Do 5gφ and 6gπ cross in NB¹¹⁺?

An electron in ℝ³ has H = −½Δ − 7/r_A − 5/r_B in atomic units, with A and B fixed R apart. In ξ = (r_A+r_B)/R and η = (r_B−r_A)/R, the level 5gφ has axial angular momentum m = 3, no node in ξ and one node in η, and 6gπ has m = 1, one node in ξ and 3 nodes in η (the names are those of the united atom). Are their energies E(R) ever equal?

Bounds are rounded outwards (lower ones down, upper ones up). The column "apart by at least" and the percentage come from the printed bounds.

5gφ starts from charge 12's 5g as −72/25 + 0.04073R². 4fφ and 5gφ never cross, so at large R they end at −49/32 (n = 4 on A) and −49/50 (n = 5 on A), 5gφ with parabolic numbers n₁ = 0, n₂ = 1. There it is about −49/50 − 5/R − 75/(14R²) + 1125/(49R³) − 45.29/R⁴.
6gπ starts from charge 12's 6g as −2 − 0.05724R². 3pπ, 4dπ, 5fπ and 6gπ never cross, so at large R they end at −49/18 (n = 3 on A), −49/32 (n = 4 on A), −25/18 (n = 3 on B) and −49/50 (n = 5 on A), 6gπ with parabolic numbers n₁ = 1, n₂ = 2. There it is about −49/50 − 5/R − 75/(14R²) + 1125/(49R³) − 82.78/R⁴.
These series put 5gφ lower at small R and 6gπ lower at large R.

With E = −2p²/R², 2r_Ar_B(H−E) is the sum of X = −∂(ξ²−1)∂ + m²/(ξ²−1) + p²(ξ²−1) − 12Rξ on ξ > 1 and Y = −∂(1−η²)∂ + m²/(1−η²) + p²(1−η²) − 2Rη on |η| < 1. 5gφ pairs X's lowest eigenvalue α with Y's second β, and 6gπ the second with the fourth. As α + β grows with p and vanishes at the level, a level is above a trial energy exactly when its α + β > 0 there. On Laguerre and Legendre series, X and Y are diagonal plus a sum of squares. Dropping the squares beyond a cut gives exact floors under α and β, and zeroing the coefficients beyond it gives ceilings.
At R = 4 and p = 4.25, 5gφ has α ≤ −34.4 and β ≤ 33.2, so α + β ≤ −1.2; 6gπ has α ≥ −29.4 and β ≥ 30.1, so α + β ≥ 0.7. So 5gφ < −2(4.25/4)² < 6gπ.
At R = 7 and p = 6.68, 5gφ has α ≥ −53.7 and β ≥ 54.2, so α + β ≥ 0.5; 6gπ has α ≤ −48.8 and β ≤ 48.5, so α + β ≤ −0.3. So 6gπ < −2(6.68/7)² < 5gφ.
Hence they cross between 4 and 7. At 7, cuts at N Laguerre and L Legendre terms give:
N | L | 6gπ | 5gφ | apart by at least | time
3 | 5 | [−2.40, −1.74] | [−2.00, −1.79] | overlap | 10 ms
3 | 7 | [−1.92, −1.81] | [−1.83, −1.80] | overlap | 10 ms
4 | 9 | [−1.842, −1.831] | [−1.808, −1.807] | 0.023 | 10 ms
4 | 11 | [−1.8331, −1.8325] | [−1.8074, −1.8073] | 0.0251 | 10 ms

Bisecting [4, 7], with cuts that enclose each level to 1/30 of their difference before rounding:
R | 5gφ | 6gπ | lower | N, L (each the larger of the two levels')
5 | [−2.126, −2.125] | [−2.102, −2.100] | 5gφ | 4, 10
6 | [−1.954, −1.953] | [−1.968, −1.967] | 6gπ | 5, 10
5.5 | [−2.03634, −2.03632] | [−2.03539, −2.03536] | 5gφ | 5, 11
5.8 | [−1.9861, −1.9858] | [−1.9948, −1.9945] | 6gπ | 5, 10
5.6 | [−2.0193, −2.0192] | [−2.0219, −2.0218] | 6gπ | 5, 11
5.55 | [−2.02779, −2.02776] | [−2.02863, −2.02860] | 6gπ | 5, 11
5.52 | [−2.03290, −2.03289] | [−2.03267, −2.03266] | 5gφ | 5, 12
5.54 | [−2.02948, −2.02947] | [−2.02997, −2.02996] | 6gπ | 5, 12
5.53 | [−2.03119, −2.03118] | [−2.03132, −2.03131] | 6gπ | 5, 12
A crossing lies in [5.52, 5.53], a range of 0.18%. The product RE falls as R grows, by the virial theorem, so the energy there is between 5.53×(−2.0312)/5.52 ≥ −2.0349 and 5.52×(−2.0328)/5.53 ≤ −2.0291, using long cuts for 5gφ's floor at 5.53 and its ceiling at 5.52.

There, uncertified, 5gφ has kinetic energy 1.09, ⟨ξ⟩ = 1.49 and ⟨η⟩ = −0.12 in its eigenfunctions of X and Y, and 6gπ has 1.28, 1.44 and −0.10, so the slopes differ by 0.19/5.52 ≈ 0.034.

Since RE falls, on a stretch [x, y] the difference 5gφ − 6gπ is at least (y × 5gφ's floor at y − x × 6gπ's ceiling at x)/y:
on [14.987, 15], (14.987×1.3334 − 15×1.3321)/15 ≥ 0.000144;
on [14.974, 14.987], (14.974×1.3337 − 14.987×1.3324)/14.987 ≥ 0.000143;
on [14.961, 14.974], (14.961×1.3341 − 14.974×1.3327)/14.974 ≥ 0.000241;
on [14.948, 14.961], (14.948×1.3344 − 14.961×1.333)/14.961 ≥ 0.000240;
on [14.935, 14.948], (14.935×1.3347 − 14.948×1.3334)/14.948 ≥ 0.000139;
on [14.922, 14.935], (14.922×1.335 − 14.935×1.3337)/14.935 ≥ 0.000137;
on [14.909, 14.922], (14.909×1.3354 − 14.922×1.334)/14.922 ≥ 0.000236;
on [7, 7.14], (7×1.832 − 7.14×1.789)/7.14 ≥ 0.00707.
With 210 more such stretches, not shown, that excludes a crossing from 7 to 15.